Entropy of the hard-core lattice gas on a two-dimensional net with coordination 3 and 5

The infinite net has sites A and B in each cell (x,y). The bonds are A–B, A–B(−1,−1), A–B(−1,1), B–B(0,1) and their translates, where a bare letter means cell 0. Each site holds n = 0 or 1 particles. The Boltzmann weight has a factor (1 − nᵢnⱼ) for each bond. Z sums these weights on a box of N sites with free boundaries. Bound p = lim (ln Z)/N, the entropy per site.

Bounds are rounded outwards (lower ones down, upper ones up). Gaps and percentages come from the printed numbers.

Give the states 0, 1 independent probabilities (1/2, 1/2) on A; (1, 0) on B, which breaks no exclusion. No state has an entropy above p, so p ≥ 0.3465.

Order the sites by y, then x, then letter, and write the weight as a product of one factor W per site, which depends on that site and on a few earlier ones, its shield. Summing over the last site turns its W into a number R(shield), and so on backwards, so each site multiplies Z by between min R and max R. Moving a positive factor from some sites in one W to their translates in another leaves p unchanged, and can make R more even. Each site is numbered 0, and its shield 1, 2, … is the first k of its list, but always includes those before the semicolon, with which it interacts.
A: B(−1,−1); B(−1,0), B(0,−1), A(1,−1), B(−2,0), B(1,−1), A(2,−1), A(−1,0), B(−3,0), B(2,−1), A(3,−1), A(−2,0)
B: A, A(1,−1), B(0,−1); B(−1,0), B(1,−1), A(2,−1), B(2,−1), A(3,−1), B(−2,0), A(−1,0), B(3,−1), B(−3,0)
States that break an exclusion within the shield cannot occur, and are left out.

With nothing moved, only the sites that interact with site 0 matter.
A: W = (1 − n₀n₁), so R(0) = 2, R(1) = 1.
B: W = (1 − n₀n₁)(1 − n₀n₂)(1 − n₀n₃), so R(000) = 2, and otherwise R = 1.
Hence 1 × 1 ≤ e^(2p) ≤ 2 × 2, and 0.000 ≤ p ≤ 0.694.

At k = 1, move factors from 1 of A to 0 of B; 1 of B to 0 of A; 2 of B to 0 of A and 3 of B to 0 of B.
A: W = (1 − n₀n₁) · (7/4)^n₁ · (7/8)^(2n₀), so R(0) = 1 + 49/64 = 113/64, R(1) = 7/4.
B: W = (1 − n₀n₁)(1 − n₀n₂)(1 − n₀n₃) · (4/7)^n₀ · (8/7)^(−n₀ + n₁ + n₂ + n₃), so R(000) = 1 + 1/2 = 3/2, R(001) = R(010) = R(100) = 8/7, R(011) = R(101) = R(110) = 64/49, R(111) = 512/343.
Hence 7/4 × 8/7 ≤ e^(2p) ≤ 113/64 × 3/2, and 0.346 ≤ p ≤ 0.487.

At k = 2, move factors from 1 of A to 0 of B; 2 of A to 0 of B; 1 of B to 0 of A; 2 of B to 0 of A; 3 of B to 0 of B and 2,3 of B to 0,2 of A.
A: With the exclusion already obeyed on 1–2, W = (1 − n₀n₁) · (5/3)^n₁ · (11/12)^n₂ · (13/16)^(2n₀ − n₀n₂), so R(00) = 1 + 169/256 = 425/256, R(01) = 11/12 + 143/192 = 319/192, R(10) = 5/3.
B: W = (1 − n₀n₁)(1 − n₀n₂)(1 − n₀n₃) · (3/5)^n₀ · (12/11)^n₀ · (16/13)^(−n₀ + n₁ + n₂ − n₂n₃ + n₃), so R(000) = 1 + 117/220 = 337/220, R(101) = R(110) = R(111) = 256/169, and otherwise R = 16/13.
Hence 425/256 × 16/13 ≤ e^(2p) ≤ 5/3 × 337/220, and 0.357 ≤ p ≤ 0.469.

Next, arbitrary moved factors are optimized for each side separately, the lower one by a local search. The upper bound is then the Markov entropy decomposition, which replaces the entropy per site by that of a site given its shield. Gaps are relative to Δ ≈ 0.418, the midpoint of the best bounds.
k | shield states | p ≥ | p ≤ | gap/Δ | time
1 | 10 | 0.382 | 0.482 | 24% | 0.1 s
2 | 11 | 0.390 | 0.455 | 16% | 0.1 s
3 | 14 | 0.390 | 0.455 | 16% | 0.1 s
4 | 28 | 0.409 | 0.424 | 3.6% | 0.1 s
6 | 84 | 0.4158 | 0.4199 | 0.98% | 0.2 s
8 | 264 | 0.4168 | 0.4187 | 0.45% | 0.3 s
10 | 792 | 0.41720 | 0.41814 | 0.22% | 1 s
12 | 2,376 | 0.41756 | 0.41781 | 0.060% | 11 s

Adding A(1,−1) for A and B(−1,0) for B at k = 4 divides the gap by 4.3, while adding B(0,−1) for A at k = 3 doesn't change it to the digits shown. The Bethe approximation, 0.4158, lies 0.42% of Δ below the best lower bound. At k = 8, the upper bound is 0.694 with nothing moved, 0.4813 with one-site factors, 0.4303 with pairs, 0.4190 with triples and 0.4187 with four-site factors, as with all factors.

The local distribution that attains the k = 12 upper bound has, uncertified, ⟨nᵢ⟩ = 0.238, against 0.250 in the product state. With an added weight w^(nᵢ) for each site, w = 20/21 gives p ≤ 0.40629 and w = 21/20 gives p ≤ 0.42955. As p is convex in ln w, with slope ⟨nᵢ⟩, chords to p ≥ 0.41756 prove 0.230 ≤ ⟨nᵢ⟩ ≤ 0.246, averaged over sites.